Weighted clusters for the mixed-field Ising antiferromagnet on a six-coordinated hexagonal net, J = (1, 1, 1), g = 3, h = 3

Spins 1/2 with Pauli matrices X, Y, Z sit on an infinite six-coordinated hexagonal net. Its 3D cell has six sites (A1 to A6), and A2(0,0,−1) is A2 shifted by (0,0,−1) cells. Each cell's 18 bonds form three symmetry classes:
class 1, J₁ = 1: A1–A2(0,0,−1), A1–A5(1,0,1), A2–A6, A3–A4(0,0,−1), A3–A6(−1,0,1), A4–A5 (making chains)
class 2, J₂ = 1: A1–A2, A1–A5(1,0,0), A2–A6(0,0,1), A3–A4, A3–A6(−1,0,0), A4–A5(0,0,1) (making chains)
class 3, J₃ = 1: A1–A4, A1–A6(0,1,0), A2–A3, A2–A5(0,−1,1), A3–A5(0,−1,0), A4–A6(0,1,1) (making chains)
H = Σ J ZᵢZⱼ − h Σ Xᵢ − g Σ Zᵢ counts each bond once, with g = 3 and h = 3. Bound the ground-state energy per site, e.

Bounds are rounded outwards (lower ones down, upper ones up), and a tiny safety margin can shift even round values. Unless stated otherwise, gaps and percentages come from the printed numbers.

Let z₁, z₂, z₃ be the means of ⟨ZZ⟩ over each class, x that of ⟨X⟩ over the sites and m that of ⟨Z⟩ over the sites. Then e = z₁ + z₂ + z₃ − 3x − 3m. A site's X term anticommutes with its half of its bonds plus its Z term, of norm 6. Their squares add, so e ≥ −√(3² + 6²) ≥ −6.7083.

Any state bounds e from above. These repeat a unit along the given cell vectors, perhaps with commuting or disjoint gates on top, so that interval arithmetic can evaluate them on the infinite lattice.
optimized unit | repeated by | e ≤
18 unentangled spins | (2,1,0) (1,2,0) (0,0,1) | −3.6316
twelve spins with 36 commuting gates exp(−iθSᶻSᶻ), one a bond, in local axes | (1,2,0) (1,0,0) (0,0,1) | −3.6871
one 16-site and one 8-site cluster | (1,2,−1) (1,0,1) (0,0,2) | −3.6524
one 16-site and one 8-site cluster joined by six 4-site gates | (1,2,0) (1,0,0) (0,0,2) | −3.6759

For Anderson's cluster bound, spread one cell's total couplings, 6 for z₁, 6 for z₂, 6 for z₃, −18 for x and −18 for m, over the matching terms in a cluster, to make an operator W. Averaged over its symmetry copies, ⟨W⟩ = 6e in the ground state, so e ≥ λ/6 for its lowest eigenvalue λ. The weights can be tuned, and other terms added with weights that cancel over equivalent places, since neither changes that average. These are five of 36 clusters tried with tuned weights, each the best trade-off of bound and simplicity in its size range, except III, picked as a weaker contrast:
I, a square with three of its 16 neighbours: A1, A2, A3, A4, A2(0,0,−1), A5(0,−1,0), A6
II, a square with five of its 16 neighbours: A1, A2, A3, A4, A2(0,0,−1), A5(0,−1,0), A6, A1(0,0,1), A6(0,1,1)
III, a hexagon with four of its 20 neighbours: A1, A2, A6, A3(1,0,0), A4(1,0,0), A5(1,0,0), A3, A1(1,0,0), A1(0,−1,0), A3(1,1,0)
IV, a pentagon with six of its 19 neighbours: A1, A2, A3, A4(0,0,−1), A6(0,1,0), A4, A2(0,0,−1), A1(0,0,−1), A5, A5(1,0,0), A3(0,0,−1)
V, a pentagon with seven of its 19 neighbours: A1, A2, A3, A4(0,0,−1), A6(0,1,0), A4, A2(0,0,−1), A1(0,0,−1), A5, A3(0,0,−1), A5(0,−1,0), A6

The table has certified lower bounds on e, with the number of free weights in brackets. The gap is from a row's best bound to the best trial state's energy, relative to that energy's magnitude, 3.6871.
cluster | sites | bonds by class | equal weights | tuned weights | added pair terms | added three-site terms | gap | seconds
I | 7 | 2+3+4 | −4.1075 | −3.9444 (18) | −3.9167 (69) | not run | 6.2% | 0.8
II | 9 | 3+3+6 | −4.2941 | −3.9065 (25) | −3.8767 (126) | not run | 5.1% | 11
III | 10 | 2+4+4 | −4.3951 | −4.0272 (4) | −4.0199 (12) | −4.0191 (26) | 9.0% | 1
IV | 11 | 4+6+6 | −4.1170 | −3.8775 (15) | −3.8233 (86) | not run | 3.7% | 8
V | 12 | 4+6+8 | −4.3470 | −3.8578 (16) | not run | not run | 4.6% | 7
On IV, tuned weights close 56% of the gap from −4.1170 and added pair terms 13%. The 9 sites of II beat the 10 of III by 0.1424.

Number the sites of III from 1 to 10. Each row's terms share its weight evenly.
for | terms | equal weight | mean in a ground state of that W | tuned weight
z₁ | 2–3, 5–6 | 6 | −0.746 | 6
z₂ | 1–2, 1–6, 3–4, 4–5 | 6 | −0.482 | 6
z₃ | 2–7, 3–9, 5–8, 6–10 | 6 | −0.269 | 6
x | 1, 4 | −3.6 | 0.694 | −2.7
x | 2, 3, 5, 6 | −7.2 | 0.577 | −13.3
x | 7, 8, 9, 10 | −7.2 | 0.744 | −2
m | 1, 4 | −3.6 | 0.346 | −2.8
m | 2, 3, 5, 6 | −7.2 | 0.008 | −12.3
m | 7, 8, 9, 10 | −7.2 | 0.566 | −2.9
Equal weights let m be 0.008 on site 2 but 0.566 on the equivalent site 7. Tuning gives these two terms the weights −3.1 and −0.73, and both means become 0.179 in a mixture of the tuned W's lowest states. With these rounded weights, interval Cholesky factorization proves W ≥ −24.1632, so e ≥ −4.0272.

That optimum still tells apart operators that the lattice makes equivalent. Added terms equalize the sets (a) and (b) in turn, each the best of up to four tried, using two of the eight further free weights.
set | added terms | mean just before its turn | weight
(a) | Z₁Z₄ | −0.382 | −1.1
(a) | Z₂Z₅, Z₃Z₆ | −0.306 | 1.1
(b) | Y₁Y₄ | −0.041 | −0.5
(b) | Y₂Y₅, Y₃Y₆ | 0.018 | 0.5
The nine earlier weights are now 6, 6, 6, −1.5, −14.4, −2.1, −1.9, −13.2, −2.9. With this rounding, W ≥ −24.1268, so e ≥ −4.0212, a gain of 0.006. With unrounded weights, the two steps bring 56% and 44% of the gain. The table's −4.0199 comes from a separate certificate, with all twelve free weights tuned to seven decimals.

The best lower bound is the table's entry for IV with added pair terms, whose certificate isn't printed. So −3.8233 ≤ e ≤ −3.6871, which is 0.0555 to 0.1917 below the unentangled state's −3.6316. Diagonalizing 12 sites with periods (1,0,0) (0,1,0) (0,0,2) gives an uncertified −3.6601, which the upper bound rules out for the infinite lattice.
uncertified mean | optimum of cluster IV | best trial state | difference × coefficient in e
z₁ | −0.2834 | −0.2056 | 0.0778
z₂ | −0.2334 | −0.2056 | 0.0278
z₃ | −0.1268 | −0.0935 | 0.0333
x | 0.8157 | 0.8071 | 0.0258
m | 0.2441 | 0.2537 | −0.0288
The last column adds up to 0.1359, which differs from cluster IV's gap of 0.1362 owing to rounding.

Retuning cluster IV, without added terms, at other values of h gives these bounds, beside some of its uncertified means:
h | e ≥ | x
0 | −2.4001 | 0.00
1 | −2.6262 | 0.40
2 | −3.1518 | 0.64
4 | −4.7208 | 0.88
5 | −5.6208 | 0.92
7 | −7.4946 | 0.95
Used as a trial state at another h, the original ground state has energy e + (−x)(h − 3), which can't be below that row's bound. Since e ≤ −3.6871, h = 7 gives x ≤ (−7.4946 + 3.6871)/(−4) ≤ 0.952 and h = 2 gives x ≥ (−3.1518 + 3.6871)/1 ≥ 0.535.